Order of two Bloch levels at k = (0, 0, 1/2) in a monoclinic lattice with space group P2/m

A particle in the infinite continuum has H = −∇² + V, with

V = 0.2 C₁ − 0.1 C₂ − 0.1 C₃
C₁ = cos y
C₂ = cos x
C₃ = cos(x − z) cos y

The coordinates are the phases bᵢ·r of the cell's reciprocal basis, so ∇² = ∂x² + 0.5∂x∂z + 0.75∂y² + 2∂z², with energies in units of ħ²b₁²/2m. Reciprocal vectors G = (h, j, l) have integer entries, and |G|² = h² + 0.5hl + 0.75j² + 2l².

At Bloch vector k = (0, 0, 1/2), sector A is even under (x, y, z) → (−x, −y, −z) and (x, −y, z). Sector B is even under (x, −y, z), and odd under (−x, −y, −z). Bound their lowest levels, E_A and E_B, and Δ = E_B − E_A.

Bounds are rounded outwards (lower ones down, upper ones up). Percentages, and bounds on Δ for this V, come from the printed numbers.

Term by term, V ≥ v = −(0.2×1 + 0.1×1 + 0.1×1) = −0.4.

Sector A has symmetrized waves of kinetic energy 0.5, 1.25, 1.25, …, of which eleven are needed.

function | kinetic energy t | mean square
f₁ = cos(z/2) | 0.5 | 1/2
f₂ = cos(x − z/2) | 1.25 | 1/2
f₃ = cos y cos(z/2) | 1.25 | 1/4
f₄ = cos(x + z/2) | 1.75 | 1/2
f₅ = cos(x − z/2) cos y | 2 | 1/4
f₆ = cos(x + z/2) cos y | 2.5 | 1/4
f₇ = cos 2y cos(z/2) | 3.5 | 1/4
f₈ = cos(x − z/2) cos 2y | 4.25 | 1/4
f₉ = cos(x − 3z/2) | 4.75 | 1/2
f₁₀ = cos(x − 3z/2) cos y | 5.5 | 1/4
f₁₁ = cos(x − 3z/2) cos 2y | 7.75 | 1/4

C₁f₁ = f₃
C₂f₁ = (1/2) f₂ + (1/2) f₄
C₃f₁ = (1/2) f₅ + (1/2) f₁₀
Vf₁ = −0.05 f₂ + 0.2 f₃ − 0.05 f₄ − 0.05 f₅ − 0.05 f₁₀
C₁f₃ = (1/2) f₁ + (1/2) f₇
C₂f₃ = (1/2) f₅ + (1/2) f₆
C₃f₃ = (1/4) f₂ + (1/4) f₈ + (1/4) f₉ + (1/4) f₁₁
Vf₃ = 0.1 f₁ − 0.025 f₂ − 0.05 f₅ − 0.05 f₆ + 0.1 f₇ − 0.025 f₈ − 0.025 f₉ − 0.025 f₁₁

So f₁ has energy θ = 0.5, and squared couplings (after normalization) w₂ = 0.05² = 0.0025, w₃ = 0.2²/2 = 0.02, w₄ = 0.05² = 0.0025, w₅ = 0.05²/2 = 0.00125 and w₁₀ = 0.05²/2 = 0.00125. Orthogonal to f₁ and f₃, H ≥ t + v ≥ 1.25 − 0.4 = 0.85. So E = 0.4656 is a lower bound if the Schur complement of H − E on f₁ and f₃ is nonnegative. Each other function lowers that by at most the product of its couplings over t + v − E, which leaves 1/2 × [[a, b], [b, c]], with
a = 0.0344 − 0.0025/0.3844 − 0.0025/0.8844 − 0.00125/1.1344 − 0.00125/4.6344 ≥ 0.02369
c = 0.3922 − 0.000625/0.3844 − 0.00125/1.1344 − 0.00125/1.6344 − 0.005/2.6344 − 0.0003125/3.3844 − 0.000625/3.8844 − 0.0003125/6.8844 ≥ 0.38651
|b| = |0.1 − 0.00125/0.3844 − 0.00125/1.1344| ≤ 0.09565
As a > 0 and ac ≥ b², E_A ≥ 0.4656. From above, f₁ + u f₃ has energy (0.5 + 0.2 u + 0.625 u²)/(1 + 0.5 u²), and u = −0.26 gives E_A ≤ 0.4743.

Sector B starts at t = 0.5, 1.25, 1.25, …, of which eleven are needed.

function | t | mean square
g₁ = sin(z/2) | 0.5 | 1/2
g₂ = sin(x − z/2) | 1.25 | 1/2
g₃ = cos y sin(z/2) | 1.25 | 1/4
g₄ = sin(x + z/2) | 1.75 | 1/2
g₅ = sin(x − z/2) cos y | 2 | 1/4
g₆ = sin(x + z/2) cos y | 2.5 | 1/4
g₇ = cos 2y sin(z/2) | 3.5 | 1/4
g₈ = sin(x − z/2) cos 2y | 4.25 | 1/4
g₉ = sin(x − 3z/2) | 4.75 | 1/2
g₁₀ = sin(x − 3z/2) cos y | 5.5 | 1/4
g₁₁ = sin(x − 3z/2) cos 2y | 7.75 | 1/4

C₁g₁ = g₃
C₂g₁ = −(1/2) g₂ + (1/2) g₄
C₃g₁ = (1/2) g₅ − (1/2) g₁₀
Vg₁ = 0.05 g₂ + 0.2 g₃ − 0.05 g₄ − 0.05 g₅ + 0.05 g₁₀
C₁g₃ = (1/2) g₁ + (1/2) g₇
C₂g₃ = −(1/2) g₅ + (1/2) g₆
C₃g₃ = (1/4) g₂ + (1/4) g₈ − (1/4) g₉ − (1/4) g₁₁
Vg₃ = 0.1 g₁ − 0.025 g₂ + 0.05 g₅ − 0.05 g₆ + 0.1 g₇ − 0.025 g₈ + 0.025 g₉ + 0.025 g₁₁

Here θ = 0.5, and w₂ = 0.05² = 0.0025, w₃ = 0.2²/2 = 0.02, w₄ = 0.05² = 0.0025, w₅ = 0.05²/2 = 0.00125 and w₁₀ = 0.05²/2 = 0.00125. Keeping g₁ and g₃, with E = 0.4613 below 1.25 − 0.4:
a = 0.0387 − 0.0025/0.3887 − 0.0025/0.8887 − 0.00125/1.1387 − 0.00125/4.6387 ≥ 0.02808
c = 0.39435 − 0.000625/0.3887 − 0.00125/1.1387 − 0.00125/1.6387 − 0.005/2.6387 − 0.0003125/3.3887 − 0.000625/3.8887 − 0.0003125/6.8887 ≥ 0.38868
|b| = |0.1 + 0.00125/0.3887 + 0.00125/1.1387| ≤ 0.10432
As a > 0 and ac ≥ b², E_B ≥ 0.4613. From above, g₁ + u g₃ has energy (0.5 + 0.2 u + 0.625 u²)/(1 + 0.5 u²), and u = −0.26 gives E_B ≤ 0.4743.

So far −0.013 ≤ Δ ≤ 0.0087, which leaves the order open. Now let P project on a sector's n functions of least kinetic energy, listed above or not. Ritz's upper bound ignores the rest. Schur's lower bound keeps the couplings to them, but lowers V to −0.4 among them. Aronszajn's lowers W = V + 0.4 ≥ 0 to WP(PWP)⁻¹PW, and also bounds the second level, which Temple's inequality needs.

sector | n | Ritz (upper) | Schur | Aronszajn | Temple | (upper − best lower)/splitting | time
A | 1 | 0.500 | 0.440 | 0.447 | 0.421 | 1599% | 4 ms
A | 3 | 0.4719 | 0.4683 | 0.4684 | 0.4657 | 106% | 4 ms
A | 7 | 0.46955 | 0.46925 | 0.46925 | 0.46774 | 9.0% | 3 ms
A | 16 | 0.4692756 | 0.4692709 | 0.4692709 | 0.4692322 | 0.14% | 4 ms
A | 36 | 0.46927120 | 0.46927117 | 0.46927117 | 0.46927098 | 0.00090% | 6 ms
B | 1 | 0.500 | 0.440 | 0.447 | 0.421 | 1599% | 4 ms
B | 3 | 0.4703 | 0.4644 | 0.4647 | 0.4605 | 169% | 2 ms
B | 7 | 0.46625 | 0.46593 | 0.46593 | 0.46437 | 9.7% | 4 ms
B | 16 | 0.4659616 | 0.4659555 | 0.4659555 | 0.4659056 | 0.18% | 4 ms
B | 36 | 0.46595584 | 0.46595582 | 0.46595582 | 0.46595561 | 0.00060% | 6 ms

Hence −0.00331538 ≤ Δ ≤ −0.00331533, and B is lower. Among all the levels at this k (uncertified), E_A is band 2 and E_B is band 1.

First-order perturbation theory gives Δ = 0, missing the splitting. Second order gives 0.5 − 0.0225/0.75 − 0.0025/1.25 − 0.00125/1.5 − 0.00125/5 ≈ 0.46692 for A, which is provably too low, by about 71% of |Δ|. For B it gives 0.5 − 0.0225/0.75 − 0.0025/1.25 − 0.00125/1.5 − 0.00125/5 ≈ 0.46692, which is provably too high, by about 29% of |Δ|.

With λV in place of V, second order predicts Δ ≈ 0 at every λ.

λ | certified Δ
−1 | [0.00331, 0.00332]
0.25 | [−0.000056, −0.000055]
0.5 | [−0.000437, −0.000436]
1 | [−0.00332, −0.00331]
2 | [−0.0222, −0.0221]
4 | [−0.111, −0.110]